Bounds on ground-state correlations in the spinless t–V model on a two-dimensional net with hexagons and two sites per cell at n = 1/6

Spinless fermions move on an infinite two-dimensional lattice with sites A and B in each cell. Each cell's bonds, with the far end's cell offset in brackets, are of two types:
  α: A–B, B–A(1,0)
  β: A–A(1,1)
Coordination numbers are 4 for A, and 2 for B.

  H = Σ_bonds [−t T_ij + V n_i n_j],

with T_ij = c†_i c_j + h.c. and n_i = c†_i c_i. Here t = 1 and V = 3. There are n = 1/6 fermions per site, or 1/3 per cell, and e is the ground-state energy per site. What can be proved about ⟨n(A00) n(B00)⟩ and ⟨T(A00,B00)⟩ and about other local means, in any ground state averaged over the translations and point symmetries of H? Sites are named by position, so B10 is site B of cell (1,0).

Bounds and proved ranges are rounded outwards (lower ends down, upper ends up), and a tiny safety margin can shift even round values. Percentages and ratios come from the printed numbers.

The state's expectation values (moments) have the given density, and obey four more kinds of constraint. Minimizing and maximizing a mean over all symmetric moments that do so is a semidefinite program, whose dual certifies the range.

Positivity: ⟨O†O⟩ ≥ 0 for every O on one bond, and for all linear combinations of the following. Operators are taken from windows: those of radius 0 to 5, counted in bonds, around the site B00 hold 1, 3, 9, 21, 37 and 57 sites. The largest supplies c_i. That of radius 3 supplies n_i; c†_i c_j; c_i c_j; ñ_i c_j. Here a pair i, j is a bond; ñ_i = n_i − ½. Adjoints are included. Positivity is also imposed for all O on the sites A00 B00 A10 A11 B11 A21. These involve 658 moments and give e ≥ −0.4111.

Energy: a ground state lies below every trial state. Uncorrelated sites, filled at random, have energy 0.125. A Hartree–Fock state in a tripled cell (densities that differ by up to 0.23 on equivalent sites) gives e ≤ −0.3588. Separate strips holding 11/12 of the bonds, in matrix-product states of bond dimension 50, give e ≤ −0.3528. So the moments' energy is held below −0.3588.

Stationarity: ⟨[H, O]⟩ = 0 for every number-conserving O. A search among O of low degree gave 14 independent equations with no new moments, raising the bound to −0.4109. An example follows.
O = c†_i c_j − h.c., with i = B10, j = A10, gives after merging equivalent terms
  −2⟨n(A10)⟩ + 2⟨n(B10)⟩ − ⟨T(A10,A20)⟩ + 2⟨T(B10,A21)⟩ + ⟨T(B00,B10)⟩ + 3⟨n(A10) T(B10,A20)⟩ − 6⟨n(A21) T(A10,B10)⟩ − 3⟨n(B00) T(A10,B10)⟩ = 0.
Without stationarity, the moments found at the lowest and highest ⟨n(A00) n(B00)⟩ make it −0.08 and 0.22.

Stability: the state is a ground state of H − μN for some chemical potential μ, so ⟨O†[H − μN, O]⟩ ≥ 0. This is imposed for linear combinations of one-site operators from the window of radius 3. Since μ is unknown, they have to conserve N. For Hermitian O it is the sum rule ⟨[O, [H, O]]⟩ ≥ 0:
  O = n(A00) gives 2⟨T(A00,B00)⟩ + 2⟨T(A00,A11)⟩ ≥ 0.

The table has the proved ranges as constraints are added, and then as some are weakened again.
constraints | ⟨n(A00) n(B00)⟩ | ⟨T(A00,B00)⟩ | seconds
single bonds and energy | 0.0000 to 0.0345 | 0.025 to 0.334 | <0.1
positivity and energy | 0.0000 to 0.0184 | 0.107 to 0.314 | 5
+ stationarity | 0.0000 to 0.0167 | 0.135 to 0.310 | 4
+ stability | 0.0000 to 0.0167 | 0.135 to 0.310 | 4
no energy ceiling | 0.0000 to 0.1667 | −0.001 to 0.316 | 3
no energy ceiling and no stability | 0.0000 to 0.1667 | −0.313 to 0.316 | 4
For ⟨n(A00) n(B00)⟩, stationarity narrows the range by 9.2%. With no ceiling it is 10 times as wide. For ⟨T(A00,B00)⟩, stationarity narrows the range by 15%. With no ceiling it is 1.8 times as wide, and there stability cuts 50% of the range.

With all constraints, the proved ranges are these, beside uncertified values.
mean | bonds apart | proved range | best trial state
⟨n(A00)⟩ | 0 | 0.163 to 0.295 | 0.245
⟨n(B00)⟩ | 0 | 0.039 to 0.170 | 0.088
⟨T(A00,B00)⟩ | 1 | 0.135 to 0.310 | 0.214
⟨T(A00,A11)⟩ | 1 | 0.116 to 0.487 | 0.371
⟨T(A00,B01)⟩ | 2 | 0.021 to 0.191 | 0.143
⟨T(B00,B10)⟩ | 2 | −0.067 to 0.290 | 0.080
⟨T(A00,A10)⟩ | 2 | −0.138 to 0.295 | 0.056
⟨T(A00,A22)⟩ | 2 | −0.153 to 0.317 | 0.155
⟨n(A00) n(B00)⟩ | 1 | 0.0000 to 0.0167 | 0.0072
⟨n(A00) n(A11)⟩ | 1 | 0.000 to 0.034 | 0.012
⟨n(B00) n(B10)⟩ | 2 | 0.000 to 0.086 | 0.006
⟨n(A00) n(B01)⟩ | 2 | 0.000 to 0.058 | 0.015
⟨n(A00) n(A22)⟩ | 2 | 0.000 to 0.163 | 0.048
⟨n(A00) n(A10)⟩ | 2 | 0.000 to 0.162 | 0.054

The energy itself is known to 11% of the 0.4838 gained over the uncorrelated sites: −0.4109 ≤ e ≤ −0.3588.